Bounds on the charge gap of a C₁₁H₁₁ radical with one pentagon in the Pariser–Parr–Pople model

The molecule is C₁₁H₁₁, with the SMILES [CH2]C1=C(C=C)C=C(C=C)C1=C. Its 11 carbons, numbered in that order, have one π orbital each, and the 11 bonds are 1–2–3–4–5, 6–7–8–9, 10–11, 2–10, 3–6 and 7–10. The Hamiltonian is H = −t Σ hᵢⱼ + U Σ nᵢ↑nᵢ↓ + Σ Vᵢⱼ(nᵢ − 1)(nⱼ − 1), where hᵢⱼ = Σσ (c†ᵢσ cⱼσ + h.c.) hops along a bond. Here t = 2.4 eV and U = 11.26 eV. The geometry is idealized as flat, with bonds of 1.4 Å, regular rings, radial bonds from the rings and 120° angles in the chains; 2–3–4–5 and 10–7–8–9 are trans. The last sum has each pair of atoms once. At r Å apart, Vᵢⱼ is Ohno's form U/√(1 + (Ur/14.4)²) rounded to 0.01 eV, which at the shortest distances gives 7.59 eV at 1.40 Å, 5.54 eV at 2.265 Å and 5.25 eV at 2.425 Å.

E(N) is the lowest energy of this finite lattice model with N π electrons and any spin. We bound Δ = E(12) + E(10) − 2E(11), the model's ionization energy less its electron affinity.

Bounds are rounded outwards (lower ones down, upper ones up). Differences and percentages come from the printed numbers.

The Hückel levels are −5.722, −3.783, −3.119, −1.794, −1.721, 0, 1.256, 2.034, 2.873, 4.872 and 5.104 eV, so 11 free electrons leave an open shell, with one in the orbital at 0 eV. Atom by atom, the frontier orbital is (0.41, 0, −0.41, 0, 0.41, 0, 0.41, 0, −0.41, 0, −0.41) at 0 eV. The interaction alone is least for occupations such as 11111111110, 11111111111 and 21111111111, with 10, 11 and 12 electrons.

energy | N = 10 | N = 11 | N = 12 | second difference
free electrons | −32.278 | −32.278 | −32.278 | 0.000
least interaction energy | 0 | 0 | 11.26 | 11.26
best determinant found (upper bounds) | −24.042 | −21.247 | −12.821 | 5.631
Lanczos vector (upper bounds) | −25.597 | −22.825 | −14.359 | 5.694

The Lanczos vectors have spins 0, 1/2 and 0. To prove Δ > 0, lower bounds on E(10) and E(12) must add up to more than 2×(−22.825) = −45.650 eV. For each N we minimize ⟨H⟩ over moments for which ⟨A†B⟩ is a positive semidefinite matrix and ⟨A†(Σnᵢ − N)⟩ = 0, averaging over the symmetry (1↔11, 2↔10, 3↔7, 4↔8, 5↔9), and verify the dual solution in interval arithmetic. For N = 11 every multiplet has a member with total Sᶻ = ½, so that is fixed too. Rung 0 draws A and B from 1, cᵢσ, nᵢ, nᵢ↑nᵢ↓, cᵢ↑cᵢ↓ and the spins Sᵢ, and each later rung adds a family, all together with adjoints, spin-rotated images and i ↔ j.

rung | added | most moments | seconds | E(10) ≥ | E(11) ≥ | E(12) ≥ | Δ ≥ | Δ ≤
0 | – | 393 | 0.6 | −33.940 | −32.238 | −22.706 | −10.996 | 24.520
1 | nᵢ↓cᵢ↑ on the 11 atoms | 563 | 0.9 | −30.036 | −26.960 | −18.812 | −3.198 | 13.964
2 | c†ᵢσ cⱼσ′ and cᵢσ cⱼσ′ on the 11 bonds | 1503 | 7.5 | −27.395 | −24.341 | −16.139 | 2.116 | 8.726
3 | Sᶻᵢcⱼ↑ + S⁻ᵢcⱼ↓ on the 11 bonds | 2069 | 13 | −26.905 | −23.866 | −15.629 | 3.116 | 7.776
4 | nᵢcⱼ↑ on the 11 bonds | 2984 | 33 | −26.492 | −23.568 | −15.243 | 3.915 | 7.180
5 | c†ⱼ↓cᵢ↑cᵢ↓ on the 11 bonds | 4204 | 73 | −26.341 | −23.459 | −15.093 | 4.216 | 6.962

Rung 2 is the first to prove Δ > 0. By the last, 11 electrons are favoured over both 10 and 12 for every chemical potential between −22.825 + 26.341 = 3.516 and −15.093 + 22.825 = 7.732 eV. The last brackets on the three energies are 0.744, 0.634 and 0.734 eV wide, which makes that on Δ 2.746 eV wide, or 48% of the trial states' |Δ|.

Rung 4 gives these bounds when it is told less about the sector.

rung 4 with | E(10) ≥ | E(11) ≥ | E(12) ≥ | Δ ≥ | Δ ≤
no condition on Sᶻ | −26.492 | −23.732 | −15.243 | 3.915 | 7.508
only ⟨Σnᵢ⟩ = N | −26.492 | −23.732 | −15.243 | 3.915 | 7.508

These are some of the last rung's uncertified moments, with the symmetry-averaged trial states' in brackets.

moment | N = 10 | N = 11 | N = 12
⟨n₁⟩ | 0.785 (0.769) | 0.979 (0.980) | 1.169 (1.158)
⟨n₂⟩ | 1.024 (1.050) | 1.000 (1.003) | 0.992 (0.963)
⟨n₃⟩ | 0.870 (0.818) | 1.017 (1.013) | 1.158 (1.229)
⟨n₄⟩ | 1.007 (1.033) | 0.997 (0.997) | 0.981 (0.957)
⟨n₅⟩ | 0.819 (0.807) | 1.005 (1.003) | 1.189 (1.207)
⟨n₆⟩ | 0.990 (1.045) | 1.004 (1.005) | 1.023 (0.972)
Σ⟨nᵢ↑nᵢ↓⟩ | 1.614 (1.721) | 1.876 (1.922) | 2.581 (2.694)

For the plain Hubbard model on the same graph, in units of t, rung 3 gives:

model | E(10) | E(11) | E(12) | Δ ≥ | trial Δ | Δ ≤
Hubbard, U = 1t | [−11.438, −11.372] | [−11.034, −10.965] | [−10.460, −10.387] | 0.032 | 0.171 | 0.309
Hubbard, U = 2t | [−9.920, −9.720] | [−9.124, −8.939] | [−7.966, −7.757] | −0.008 | 0.401 | 0.771
Hubbard, U = 4t | [−7.920, −7.455] | [−6.467, −6.130] | [−3.977, −3.523] | 0.363 | 1.282 | 1.956